Gap of a frustration-free condensate with 4 modes

N bosons with annihilators a, b, c, d have the Hamiltonian H/N, where H = B₁†B₁ + B₂†B₂ + B₃†B₃ + B₄†B₄ + B₅†B₅ + B₆†B₆ and
B₁ = ab − ac
B₂ = ad − c²
B₃ = b² − bc
B₄ = b² − c²
B₅ = bc − c²
B₆ = bd − cd
Bound the least nonzero level Δ as N → ∞.

All bounds are rounded outwards (lower ones down, upper ones up). The percentage width comes from the printed bounds.

H is a sum of positive terms hᵢⱼ, one for each pair of particles. On monomials in the creation operators it acts by differentiation, and is an integer matrix. It conserves n(b) + n(c) + 2n(d). Two particles: H = [[1,−1], [−1,1]] on ab,ac; H = [[1,0,0,−2], [0,4,−1,−2], [0,−2,2,−2], [−1,−2,−1,6]] on ad,b²,bc,c²; H = [[1,−1], [−1,1]] on bd,cd; and H = 0 on any other pair. So a pair term has norm at most 7.519.

Upper bounds. A condensate φ on which every B vanishes has zero energy. Move one boson to an eigenvector of the weighted sum of ∇B∇Bᵀ/|φ|². That state is an eigenstate of H/N up to an error of order 1/√N, so each nonzero eigenvalue x is at least Δ. A search for condensates with low x gave these examples. By amplitudes a:b:c:d,
1:0:0:0 has [[0,0,0,0], [0,1,−1,0], [0,−1,1,0], [0,0,0,1]], x²(x − 1)(x − 2) = 0, so Δ ≤ 1.
0:0:0:1 has [[1,0,0,0], [0,1,−1,0], [0,−1,1,0], [0,0,0,0]], x²(x − 1)(x − 2) = 0, so Δ ≤ 1.
1:1:1:1 has [[1,0,−2,1], [0,8,−8,0], [−2,−8,12,−2], [1,0,−2,1]]/4, x²(2x² − 11x + 8) = 0, so Δ ≤ (11 − √57)/4 ≤ 0.8626.
1:2:2:4 has [[16,0,−16,4], [0,41,−41,0], [−16,−41,57,−4], [4,0,−4,1]]/25, x²(25x² − 115x + 82) = 0, so Δ ≤ (23 − √201)/10 ≤ 0.8823.

Lower bounds. H² sums products of pair terms that coincide (≥ 0), share one particle (T) or are disjoint (R ≥ 0). If T + tR ≥ κH for n particles and some fixed t, averaging over the n-subsets of N particles gives T + tR(n − 3)/(N − 3) ≥ κH(N − 2)/(n − 2). For large N the left side is at most H², so Δ ≥ κ/(n − 2). For n = 3, κ is the least generalized eigenvalue away from the zero mode. On the classes of connected states on which H acts, leaving out repeated spectra:
a²b,a²c: H = [[2,−2], [−2,2]], T = [[4,−4], [−4,4]], κ = 2
a²d,ab²,abc,ac²: H = [[2,0,0,−2], [0,6,−2,−2], [0,−4,4,−4], [−2,−2,−2,8]], T = [[2,0,2,−6], [0,22,−10,−2], [4,−20,20,−24], [−6,−2,−12,32]], 2κ³ − 18κ² + 43κ − 19 = 0, κ = 0.5687
abd,acd,b³,b²c,bc²,c³: H = [[3,−2,0,0,−2,0], [−2,3,0,0,0,−6], [0,0,12,−2,−2,0], [0,0,−6,8,−4,−6], [−1,0,−6,−4,10,−6], [0,−1,0,−2,−2,18]], T = [[8,−8,0,4,−12,24], [−8,12,0,8,12,−84], [0,0,102,−24,−18,24], [2,4,−72,66,−28,−78], [−6,6,−54,−28,82,−108], [4,−14,24,−26,−36,222]], 37κ⁵ − 1187κ⁴ + 13365κ³ − 62422κ² + 104988κ − 33056 = 0, κ = 0.4037
So Δ ≥ 0.403.
For n = 4, t = 1, κ is the least generalized eigenvalue away from the zero mode. On the classes of connected states on which H acts, leaving out repeated spectra:
a³b,a³c: H = [[3,−3], [−3,3]], T + R = [[12,−12], [−12,12]], κ = 4
a³d,a²b²,a²bc,a²c²: H = [[3,0,0,−2], [0,8,−3,−2], [0,−6,6,−6], [−3,−2,−3,10]], T + R = [[6,0,4,−12], [0,56,−28,0], [12,−56,56,−64], [−18,0,−32,76]], 15κ³ − 254κ² + 1168κ − 1120 = 0, κ = 1.296
a²bd,a²cd,ab³,ab²c,abc²,ac³: H = [[5,−3,0,0,−2,0], [−3,5,0,0,0,−6], [0,0,15,−3,−2,0], [0,0,−9,11,−6,−6], [−2,0,−6,−6,13,−9], [0,−2,0,−2,−3,21]], T + R = [[26,−24,0,8,−22,36], [−24,34,0,8,20,−114], [0,0,192,−56,−20,36], [8,8,−168,152,−84,−84], [−22,20,−60,−84,182,−228], [12,−38,36,−28,−76,354]], κ = 1.239
the 9 states connected to a²d²: κ = 1.268
So Δ ≥ 0.619.

Lower bounds on Δ as n grows. Knabe's version uses only the n-particle gap ε and the pair term's norm, and the other columns are κ/(n − 2):
n | largest matrix | gap ε of H ≥ | Knabe (ε − 7.519)/(n − 2) | t = 0 | t = 1 | t = 100 | seconds
3 | 6 | 2 | none | 0.403 | 0.403 | 0.403 | 0.03
4 | 9 | 2.902 | none | 0.541 | 0.619 | 0.791 | 0.05
5 | 12 | 3.778 | none | 0.614 | 0.694 | 0.815 | 0.06
7 | 20 | 5.509 | none | 0.687 | 0.759 | 0.846 | 0.09
10 | 36 | 8.1 | 0.0726 | 0.739 | 0.796 | 0.8592 | 0.2
15 | 72 | 12.41 | 0.376 | 0.778 | 0.821 | 0.8604 | 0.4
25 | 182 | 21.04 | 0.587 | 0.808 | 0.839 | 0.8612 | 2

So 0.8612 ≤ Δ ≤ 0.8626, a width of 0.16% of the upper bound. A worst state (uncertified) at n = 25, t = 100 has mean composition 24.5:26.0:25.0:24.5%, against 25:25:25:25% for the best condensate above.